Ground-state bootstrap of an anharmonic well in a magnetic field

A spinless particle of unit mass and charge moves in ℝ², with ħ = 1, in a uniform field B = 2 across the plane. H = ½(p − A)² + V, with A = ½B(−y, x) and
  V = −x² + 0.25x⁴ + 0.5y² + 0.5y⁴ − 0.5x²y.
Bound the ground energy E₀ on both sides.

Bounds, including those on V and trial energies, are rounded outwards (lower ones down, upper ones up). Widths, growth factors and percentages come from the printed numbers, and keep two significant digits.

Expanded,
  H = 0.5p_x² + 0.5p_y² − xp_y + yp_x + 0.25x⁴ + 0.5y⁴ − 0.5x²y − 0.5x² + y².
Means are averaged over the symmetry x → −x with complex conjugation. The equations of motion are
  i[H, x] = p_x + y
  i[H, y] = p_y − x
  i[H, p_x] = p_y − x³ + xy + x
  i[H, p_y] = −p_x − 2y³ + 0.5x² − 2y
and stationarity gives
  O = x: ⟨p_x⟩ + ⟨y⟩ = 0
  O = p_y: −⟨p_x⟩ − 2⟨y³⟩ + 0.5⟨x²⟩ − 2⟨y⟩ = 0
  O = xy: ⟨xp_y⟩ + ⟨yp_x⟩ − ⟨x²⟩ + ⟨y²⟩ = 0
  O = xp_x: ⟨p_x²⟩ + ⟨xp_y⟩ + ⟨yp_x⟩ − ⟨x⁴⟩ + ⟨x²y⟩ + ⟨x²⟩ = 0
  O = yp_y: ⟨p_y²⟩ − ⟨xp_y⟩ − ⟨yp_x⟩ − 2⟨y⁴⟩ + 0.5⟨x²y⟩ − 2⟨y²⟩ = 0
No operator lowers the ground energy, so ⟨O†[H, O]⟩ ≥ 0:
  O = x − iy: −⟨xp_y⟩ + ⟨yp_x⟩ + ⟨x²⟩ + ⟨y²⟩ + 1 ≥ 0
  O = p_x + ip_y: −⟨p_x²⟩ − ⟨p_y²⟩ + ⟨x³p_y⟩ − 2⟨y³p_x⟩ + 0.5⟨x²p_x⟩ − ⟨xyp_y⟩ − ⟨xp_y⟩ − 2⟨yp_x⟩ + 1.5⟨x²⟩ + 3⟨y²⟩ − 0.5⟨y⟩ + 0.5 ≥ 0
  O = p_x − ip_y: ⟨p_x²⟩ + ⟨p_y²⟩ − ⟨x³p_y⟩ + 2⟨y³p_x⟩ − 0.5⟨x²p_x⟩ + ⟨xyp_y⟩ + ⟨xp_y⟩ + 2⟨yp_x⟩ + 1.5⟨x²⟩ + 3⟨y²⟩ − 0.5⟨y⟩ + 0.5 ≥ 0
  O = p_x − ix: −⟨p_x²⟩ + ⟨xp_y⟩ − ⟨yp_x⟩ − ⟨x⁴⟩ + ⟨x²y⟩ + 2.5⟨x²⟩ − 0.5⟨y⟩ ≥ 0
  O = p_y − iy: −⟨p_y²⟩ + ⟨xp_y⟩ − ⟨yp_x⟩ − 2⟨y⁴⟩ + 0.5⟨x²y⟩ + ⟨y²⟩ + 1.5 ≥ 0
Products of x and p are Weyl-ordered.

The lowest Landau level and V ≥ −1.458, which a sum of squares proves, give E₀ ≥ −0.458. With mixed moments, H equals −0.15 + v†Gv, where the positive pivots of G's Gaussian elimination show that it is a sum of squares:
  v = (ip_y, p_x, y², x², y, ix, 1), G = [0.5, 0.371, 0.188, −0.1, 0.744, −0.5, −0.005; 0.371, 0.5, 0, 0, 0.5, −0.416, 0; 0.188, 0, 0.5, 0, 0, −0.16, −0.214; −0.1, 0, 0, 0.25, −0.25, 0.085, −0.506; 0.744, 0.5, 0, −0.25, 1.428, −0.733, 0.188; −0.5, −0.416, −0.16, 0.085, −0.733, 0.512, 0.004; −0.005, 0, −0.214, −0.506, 0.188, 0.004, 1.31], pivots ≈ 0.50, 0.22, 0.34, 0.19, 0.024, 0.0030, 0.045
So E₀ ≥ −0.15.

By themselves, squares O†O with O above weight 2 add nothing, since their leading terms can't cancel. They count in the rows that impose both ⟨O†O⟩ ≥ 0 and ⟨O†[H, O]⟩ ≥ 0. The weights are 1 for x and y and 2 for each momentum. The table has the least and greatest ⟨H⟩ that the constraints allow, for all O up to a weight, from exactly checked semidefinite duals. The width between them is relative to E₀ − min V ≈ 2.10.

constraints | free moments | lower | upper | width | seconds
squares only | 16 | −0.10 | none | — | 0.02
both, weight 2 | 13 | −0.10 | 1.05 | 0.55 | 0.05
both, weight 3 | 27 | 0.565 | 0.85 | 0.14 | 0.1
both, weight 4 | 43 | 0.6366 | 0.699 | 0.030 | 0.4
both, weight 5 | 70 | 0.640366 | 0.654 | 0.0065 | 2
both, weight 6 | 99 | 0.64044424 | 0.640473 | 1.4×10⁻⁵ | 12
both, weight 7 | 143 | 0.64044485 | 0.64044489 | 1.9×10⁻⁸ | 62

A trial state with 46 oscillator states a mode gives E₀ ≤ 0.64044486. With constraints left out at weight 5, each bound's distance from the opposite end of the best interval, [0.64044485, 0.64044486], grows by the factor in brackets:

restriction | lower | upper
momenta appear in no product | 0.47 (×2200) | 0.93 (×21)
no product of two momenta | 0.6366 (×49) | 0.681 (×3.0)
no O above weight 2 mixes variables | 0.621 (×250) | 0.706 (×4.8)
⟨O†[H, O]⟩ ≥ 0 only to weight 4, stationarity kept | 0.6366 (×49) | 0.699 (×4.3)
⟨O†O⟩ only to weight 4 | 0.64006 (×4.9) | 0.663 (×1.7)

With ⟨H⟩ at most the trial state's energy, the constraints bound other means, beside uncertified values.

mean of | certified at weight 5 | an optimum with squares only
L = xp_y − yp_x | [1.4334, 1.4374] | 2.16
x² + y² | [2.0426, 2.0457] | 2.91
y | [0.32289, 0.32331] | 0.47
x² − y² | [1.3478, 1.3502] | 2.07
(x² + y²)² | [6.348, 6.361] | 8.64

The trial states (x + iy)ᵐ exp(−(x² + y²)/4v) have energies
  m = 0: 0.25/v + 0.5v + 2.25v² ≤ 1.165 at v = 0.35
  m = 1: 0.5/v − 1 + v + 6.75v² ≤ 1.572 at v = 0.31
At B = 0, weight 5 and a trial state put the ground energy in [0.278605, 0.278646], so the diamagnetic shift is in [0.3617988, 0.3618399]. Keeping the zero-field state adds B²⟨x² + y²⟩/8 ≈ 0.944, which is 160% above the shift's upper bound. In other fields, at weight 5:

B | E₀ | ⟨xp_y − yp_x⟩
1 | [0.3816, 0.3839] | [0.5613, 0.5687]
3 | [0.9667, 0.9731] | [2.71, 2.84]
4 | [1.3271, 1.3293] | [4.096, 4.131]